Twelve spin-½ electrons on Haldane's sphere at 2l = 12 with V₁ repulsion, total spin 4

N = 12 spin-½ electrons share the 13 orbitals of one Landau level on a sphere, a finite shell with l = 6. That is one flux quantum above the value 2l = N − 1 of the ferromagnetic ν = 1 state. With n_m the number of pairs of angular momentum 2l − m (spin triplets for odd m, singlets otherwise), and Haldane's pseudopotentials V_m as coefficients,
H = n₁.
Bound the lowest energy E with total spin S = 4.

Bounds are rounded outwards (lower ones down, upper ones up), and the certificate's constant down. Gaps come from the printed numbers.

The 13 numbers n_m ≥ 0 sum to 66, of which S(S + 1)/2 + 3N(N − 2)/8 = 55 are triplets. Spread evenly over the pair states they give 16.218, the mean energy of all 21,294 states with S = S_z = 4. The best S = 4 vector in 1,106 occupation states (0.2 s) gives E ≤ 13.424. Gaps to the upper bound are given as shares of the 2.794 gained below that mean.

Minimizing ⟨H⟩ over mean n_m, under conditions that every state obeys, bounds E from below. The rank-k density multipole has the square G_k = 12 + 2 Σ R_k(m) n_m ≥ 0, where the 6j symbol in R_k(m) = 13(−1)^m{6 6 12−m; 6 6 k} makes it a polynomial in x = (12 − m)(13 − m)/84 − 1: R₁ = x, R₂ = (84 x² + x − 28)/55. The spin density gives G′_k = 36 + 2 (Σ_triplet − 3 Σ_singlet) R_k n_m ≥ 0.
The G_k with k ≤ 8 leave the bound at the trivial 0.
With G₁, …, G₁₀ alone, the minimum 2.211 has n₀ ≈ 10.74, n₁ ≈ 2.211, n₃ ≈ 20.64, n₅ ≈ 13.72, n₇ ≈ 12.56, n₉ ≈ 5.88 and n₁₂ ≈ 0.260, where R₁₀ ≈ 6×10⁻⁵, −0.001, −0.039, −0.276, −0.334, 0.429, 1.000 and G₁ = G₇ = G₈ = G₉ = G₁₀ = 0.
Each row gives the bound, and the multipole that its minimum violates most (relative to its constant term), both from unrounded n_m.
conditions | E ≥ | gap | worst multipole | time
G_k, k ≤ 8 | 0.000 | 480% | G′₁ = −45 | 4 ms
G_k, k ≤ 10 | 2.211 | 401% | G′₁ = −48 | 5 ms
G_k, k ≤ 12 | 2.936 | 375% | G′₁ = −34 | 5 ms
all G_k, G′_k | 7.036 | 229% | all ≥ 0 | 10 ms

A rounded certificate for the full linear program subtracts
0.3516 G₁ + 0.2055 G₂ + 0.1792 G₇ + 0.2817 G₈ + 0.1518 G₉ + 0.017 G₁₀ + 0.1141 G′₁ + 0.0216 G′₂ + 0.7132 (triplets − 55)
from H, leaving the constant 20.09920 and pair energies ≥ −0.19820. So E ≥ −66·0.19820 + 20.09920 ≥ 7.018. The best trial state's excess of 6.406 over that sits, by unrounded values, in G′₁ (40%), n₆ (12%), G₈ (11%), G₉ (8%), G₇ (8%) and G′₂ (7%), with the other 14% in smaller terms. The unrounded certificate, which isn't printed, proves the stronger 7.036.

For cubic O, O†O + OO† has no three-body part, so it constrains the n_m too. Its positivity for O = a†a†a† (T1: 30 blocks up to 4×4, 50 ms) gives 9.078 (gap 156%). Adding O = a†a†a (T2: 36 blocks up to 13×13, 0.1 s) gives 10.693 (gap 98%). In all, 10.693 ≤ E ≤ 13.424, with the lower bound from the run with T2, whose own certificate isn't printed.

The mean n_m for m ≤ 9 at each optimum, and the structure factor from all the unrounded n_m (uncertified):
m | x | spread evenly | linear program | + T1, T2 | best trial
0 | 0.86 | 3.02 | 5.74 | 3.55 | 2.71
1 | 0.57 | 16.22 | 7.04 | 10.69 | 13.42
2 | 0.31 | 2.54 | 0 | 2.43 | 2.38
3 | 0.07 | 13.40 | 22.18 | 19.10 | 16.19
4 | −0.14 | 2.05 | 3.79 | 2.52 | 2.06
5 | −0.33 | 10.58 | 13.81 | 10.66 | 10.56
6 | −0.50 | 1.57 | 0 | 0.85 | 1.97
7 | −0.64 | 7.76 | 4.02 | 6.38 | 7.25
8 | −0.76 | 1.09 | 0 | 0.58 | 1.15
9 | −0.86 | 4.94 | 2.93 | 5.26 | 5.10
G_k/12 for k = 1, …, 12, linear program: 0, 0, 0.65, 2.73, 0.34, 0.47, 0, 0, 0, 0, 0.79, 0.18.
+ T1, T2: 0.01, 0.08, 0.35, 1.49, 0.78, 0.36, 0.15, 0.11, 0.21, 0.36, 0.41, 0.28.
Best trial: 0.01, 0.17, 0.42, 0.81, 0.59, 0.40, 0.23, 0.20, 0.29, 0.40, 0.44, 0.32.

The same conditions, spin by spin:
S | E ≥ | E ≤
0 | 4.015 | 5.005
1 | 4.547 | 6.078
2 | 5.912 | 8.134
3 | 7.961 | 10.692
4 | 10.693 | 13.424
5 | 14.108 | 16.237
6 | 18.420 | 19.462
The ground state must have S = 0 or 1. A Zeeman term −B S_z forces S = 6 when B > 5.354, and can't when 0 ≤ B < 2.576.